Two-dimensional O⁶⁺, antisymmetric: a lower bound from the local energy, built term by term

Electrons 1 and 2 move in the xy plane around a fixed nucleus of charge 8. Their distances from it are a and b, and from each other u, and ∇ acts on the coordinates of both. E is the lowest level with orbital angular momentum 0 whose spatial wave function is antisymmetric in 1 and 2 and even under y → −y. In units of 1/8 bohr and 64 hartree
  H = −∇²/2 + V, with V = −1/a − 1/b + 1/(8u).
A large variational calculation gives E ≈ −2.18010 (computed), and the continuum for this symmetry starts at −2. The task is to prove a lower bound without a basis set.

Use Hylleraas's coordinates s = a + b, t = a − b and u. Let p = ab, and let c = (a² + b² − u²)/(2ab) be the cosine of the angle at the nucleus. So V = 1/(8u) − s/p, and the configurations are |t| ≤ u ≤ s. The lowest state is unique and has no nodes beyond those that its symmetry forces, so it is χ times a function of s, t and u that is even in t, where χ = st. As ∇²χ = 0, ∇²(χf) = χΔf, where Δf = ∇²f + 2∇χ·∇f/χ. Then
  |∇s|² = 2, |∇t|² = 2, |∇u|² = 2, ∇s·∇t = 0, ∇s·∇u = s(1 − c)/u, ∇t·∇u = t(1 + c)/u, Δs = 4/s + s/p, Δt = 4/t − t/p, Δu = 6/u.

The local energy of φ = χ exp(−S) is
  W = Hφ/φ = V + ΔS/2 − |∇S|²/2.
For any state ψ of this form, integration by parts gives ⟨ψ|H − W|ψ⟩ = ∫|∇ψ − ψ∇φ/φ|²/2 ≥ 0, so E ≥ inf W (Barta's inequality). Here S must be finite inside the region. It may have cusps, but no kink across a surface, which would add a delta function to W. W is concave in the coefficients of S, so optimizing them is a convex problem with one constraint for each configuration, and only a few constraints are active. Adding a multiple of f to S changes W at the rate Δf/2 − ∇S·∇f. It can raise the best bound by at most its coefficient times the sum of these rates, weighted by the active constraints' Lagrange multipliers. Limits are for ε → 0⁺. Where W diverges, the constraint is that its leading coefficient is not negative, and the rates are those of that coefficient. The rates use the printed coefficients. Multipliers and optimized values are only computed. The multipliers add up to 1, apart from those where W diverges, and negligible ones are left out. “Proved” means that W ≥ the bound, with its denominators cleared, was verified rigorously for all configurations by Bernstein subdivision. Proved bounds are rounded down, and the gaps and their percentages come from the bounds and E as printed.

Start with S = αs + βu, for which
  W = 2α/s + (24β + 1)/(8u) − α² − β² − αβs(1 − c)/u + (α − 2)s/(2p).
With β = 0 and α = 2, E ≥ −4 is proved, which leaves a gap of 1.8 to the computed E.
At the optimum, the active constraints are:
  (1) s = 2/ε, t = 1/ε, u = 1/ε (both far away, in line on the same side of the nucleus): W → −α² − β², multiplier 1
  (2) s = 2 + ε, t = 2, u = 2 (electron 2 at the nucleus, in line on the same side of the nucleus): εW → α − 2, multiplier 4

Each new term comes from a scan of simple ones, with constants sized from the variational wave function. Every candidate in turn is added, with all the coefficients roughly optimized, and one is picked by how much of the gap it closes, with a penalty for a long Δf. The other candidates shown are sampled afterwards, favouring those that gain, but leaving out any that beat it or nearly tie. Pairs of the candidates shown are tried too, though some may be skipped. A pair is kept only if it looks clearly better than those tried that include the term picked and have no tiny coefficient. The search also tries dropping a term that it added earlier, or changing any constant in it. These tries are reported only when they are adopted.

Round 1. About 90 candidates are tried for a term γf, including these:
  f = t⁴/s³, Δf = 40t²/s³ + 12t⁴/s⁵ − 7t⁴/(s³p).
  f = t²/(5 + s)³, Δf = 12/(5 + s)³ − 2t²/(p(5 + s)³) − 12t²/(s(5 + s)⁴) − 3st²/(p(5 + s)⁴) + 24t²/(5 + s)⁵.
  f = st²/(s² + t²), Δf = 4(3s² − t²)(s² + st − t²)(s² − st − t²)/(s(s² + t²)²(s² − t²)).
  f = u²/(2 + s)³, Δf = 16/(2 + s)³ − 12s(1 − c)/(2 + s)⁴ − 12u²/(s(2 + s)⁴) − 3su²/(p(2 + s)⁴) + 24u²/(2 + s)⁵.
  f = t²u/(2 + s)², Δf = 2t²(5 + 2c)/(u(2 + s)²) + 12u/(2 + s)² − 2t²u/(p(2 + s)²) + 4st²(c − 1)/(u(2 + s)³) − 8t²u/(s(2 + s)³) − 2st²u/(p(2 + s)³) + 12t²u/(2 + s)⁴.
  f = ln(5 + a) + ln(5 + b), Δf = 1/(a(5 + a)) + 2/(s(5 + a)) + 2/(t(5 + a)) − 1/(5 + a)² + 1/(b(5 + b)) + 2/(s(5 + b)) − 2/(t(5 + b)) − 1/(5 + b)².
With all the coefficients optimized again:
  f | rates at (1), (2) | weighted sum | best γ | bound
  t⁴/s³ | 0.75, −7 | −27 | −0.073 | −3.08
  t²/(5 + s)³ | 0, −0.017 | −0.068 | no gain (meaning under about 1% of what is left to gain)
  st²/(s² + t²) | 0.48, −0.5 | −1.5 | −0.52 | −3.38
  u²/(2 + s)³ | 0, −0.047 | −0.19 | no gain
  t²u/(2 + s)² | 1, −0.75 | −2 | no gain
  ln(5 + a) + ln(5 + b) | 0, 0.2 | 0.8 | 13 | −2.45
Keep ln(5 + a) + ln(5 + b), so that S = αs + βu + γ(ln(5 + a) + ln(5 + b)).
With γ = 13, β = 0 and α = −0.5, E ≥ −2.46 is proved, which leaves a gap of 0.28.
At the optimum, the active constraints are:
  (1) s = 4.2, t = 3.77, u = 3.91 (68° apart as seen from the nucleus): multiplier 0.59
  (2) s = 4.18, t = 3.74, u = 4.01 (102° apart as seen from the nucleus): multiplier 0.41

Round 2. About 90 candidates are tried for a term δf, including these:
  f = ln(10 + s² + t²), Δf = 8(40 + 3s² + 3t²)/(10 + s² + t²)².
  f = s², Δf = 12 + 2s²/p. It makes ε²W → −4δ² at s = 1/ε + 2, t = 0, u = 2, so δ = 0.
  f = a²/(1 + a) + b²/(1 + b).
  f = ln(5 + t²), Δf = 12/(5 + t²) − 2t²/(p(5 + t²)) − 8t²/(5 + t²)².
One more from the sample is left out, because its weighted sum of rates is unreliable.
With all the coefficients optimized again:
  f | rates at (1), (2) | weighted sum | best δ | bound
  ln(10 + s² + t²) | −0.092, −0.093 | −0.092 | −1.4 | −2.342
  a²/(1 + a) + b²/(1 + b) | 0.36, 0.34 | 0.35 | 0.26 | −2.363
  ln(5 + t²) | −0.29, −0.28 | −0.29 | −0.27 | −2.385
Keep ln(10 + s² + t²), so that S = αs + βu + γ(ln(5 + a) + ln(5 + b)) + δ ln(10 + s² + t²).
With δ = −1.4, γ = 8.2, β = 0 and α = 0.42, E ≥ −2.344 is proved, which leaves a gap of 0.16.
At the optimum, the active constraints are:
  (1) s = 7.97, t = 7.53, u = 7.55 (24° apart as seen from the nucleus): multiplier 0.5
  (2) s = 2.76, t = 2.28, u = 2.76 (in line on opposite sides of the nucleus): multiplier 0.43
  (3) s = 7.71, t = 7.27, u = 7.43 (73° apart as seen from the nucleus): multiplier 0.07

Round 3. Try other constants in the term ln(5 + a) + ln(5 + b), written as ln(k + a) + ln(k + b):
  k = 1: −2.748
  k = 2: −2.486
  k = 10: −2.306
  k = 30: −2.351
Keep k = 10, so that S = αs + βu + γ(ln(10 + a) + ln(10 + b)) + δ ln(10 + s² + t²).
With δ = −1.6, γ = 22, β = −0.003 and α = −0.15, E ≥ −2.309 is proved, which leaves a gap of 0.13.
At the optimum, the active constraints are:
  (1) s = 6.48, t = 6.01, u = 6.1 (51° apart as seen from the nucleus): multiplier 0.61
  (2) s = 2.61, t = 2.12, u = 2.61 (in line on opposite sides of the nucleus): multiplier 0.39

Round 4. About 80 candidates are tried for a term ηf, including these:
  f = st²/(10 + s² + t²), Δf = 12s/(10 + s² + t²) + 4t²/(s(10 + s² + t²)) − st²/(p(10 + s² + t²)) − 48st²/(10 + s² + t²)² − 2s³t²/(p(10 + s² + t²)²) + 2st⁴/(p(10 + s² + t²)²) + 16s³t²/(10 + s² + t²)³ + 16st⁴/(10 + s² + t²)³.
  f = u³/(2 + s)³, Δf = 30u/(2 + s)³ − 18su(1 − c)/(2 + s)⁴ − 12u³/(s(2 + s)⁴) − 3su³/(p(2 + s)⁴) + 24u³/(2 + s)⁵.
  f = t²/(10 + s²), Δf = 12/(10 + s²) − 2t²/(p(10 + s²)) − 12t²/(10 + s²)² − 2s²t²/(p(10 + s²)²) + 16s²t²/(10 + s²)³.
  f = ln(50 + s²), Δf = 12/(50 + s²) + 2s²/(p(50 + s²)) − 8s²/(50 + s²)².
  f = ln(3 + a²) + ln(3 + b²), Δf = 4/(3 + a²) + 4a/(s(3 + a²)) + 4a/(t(3 + a²)) − 4a²/(3 + a²)² + 4/(3 + b²) + 4b/(s(3 + b²)) − 4b/(t(3 + b²)) − 4b²/(3 + b²)².
  f = ln(20 + u²), Δf = 16/(20 + u²) − 8u²/(20 + u²)².
  f = ln(20 + s²), Δf = 12/(20 + s²) + 2s²/(p(20 + s²)) − 8s²/(20 + s²)².
The rates are left out, because not all their weighted sums are reliable.
With all the coefficients optimized again:
  f | best η | bound
  st²/(10 + s² + t²) | −0.14 | −2.273
  u³/(2 + s)³ | 0.12 | −2.302
  t²/(10 + s²) | 0.37 | −2.295
  ln(50 + s²) | 0.41 | −2.303
  ln(3 + a²) + ln(3 + b²) | 0.32 | −2.221
  ln(20 + u²) | 0.078 | −2.304
  ln(20 + s²) | 0.25 | −2.304
Keep ln(3 + a²) + ln(3 + b²), so that S = αs + βu + γ(ln(10 + a) + ln(10 + b)) + δ ln(10 + s² + t²) + η(ln(3 + a²) + ln(3 + b²)).
With η = 0.32, δ = −1.8, γ = 20.2, β = −0.001 and α = −0.019, E ≥ −2.223 is proved, which leaves a gap of 0.043.
At the optimum, the active constraints are:
  (1) s = 2.3, t = 0, u = 2.3 (in line on opposite sides of the nucleus): multiplier 0.5092
  (2) s = 5.09, t = 4.85, u = 4.85 (in line on the same side of the nucleus): multiplier 0.39
  (3) s = 7.21, t = 6.17, u = 6.41 (56° apart as seen from the nucleus): multiplier 0.1
  (4) s = 7, t = 6, u = 6 (in line on the same side of the nucleus): multiplier 0.0008

Round 5. About 80 candidates are tried for a term ζf, including these:
  f = st²/(s² + t²).
  f = ln(10 + a²) + ln(10 + b²), Δf = 2560(40 + s² + t²)²/((40 + s² + 2st + t²)²(40 + s² − 2st + t²)²).
  f = u²/(10 + s)², Δf = 16/(10 + s)² − 8s(1 − c)/(10 + s)³ − 8u²/(s(10 + s)³) − 2su²/(p(10 + s)³) + 12u²/(10 + s)⁴.
  f = ln(10 + s), Δf = 4/(s(10 + s)) + s/(p(10 + s)) − 2/(10 + s)².
With all the coefficients optimized again:
  f | rates at (1), (2), (3), (4) | weighted sum | best ζ | bound
  st²/(s² + t²) | 2.6, −1.5, 0.33, 0.30 | 0.77 | 0.0094 | −2.218
  ln(10 + a²) + ln(10 + b²) | 0.047, 0.042, −0.13, −0.12 | 0.027 | 0.72 | −2.213
  u²/(10 + s)² | −0.036, 0.062, 0.060, 0.099 | 0.012 | 0.16 | −2.219
  ln(10 + s) | −0.0962, 0.117, −0.0877, −0.0862 | −0.012 | −0.089 | −2.220
Keep ln(10 + a²) + ln(10 + b²), so that S = αs + βu + γ(ln(10 + a) + ln(10 + b)) + δ ln(10 + s² + t²) + η(ln(3 + a²) + ln(3 + b²)) + ζ(ln(10 + a²) + ln(10 + b²)).
With ζ = 0.7, η = 0.24, δ = −2, γ = 24.9, β = −0.002 and α = −0.487, E ≥ −2.215 is proved, which leaves a gap of 0.035.
The search went further, but those steps are left out, as each gained little or was not proved.

In all, S = −0.487s − 0.002u + 24.9(ln(10 + a) + ln(10 + b)) − 2 ln(10 + s² + t²) + 0.24(ln(3 + a²) + ln(3 + b²)) + 0.7(ln(10 + a²) + ln(10 + b²))
gives E ≥ −2.215. The gap is 1.9% of the first one, and 19% of the binding energy. Optimized, all the terms give −2.213, and leaving out one that was added earlier would give:
  without ln(10 + a) + ln(10 + b): −4.00
  without ln(10 + s² + t²): −2.332
  without ln(3 + a²) + ln(3 + b²): −2.221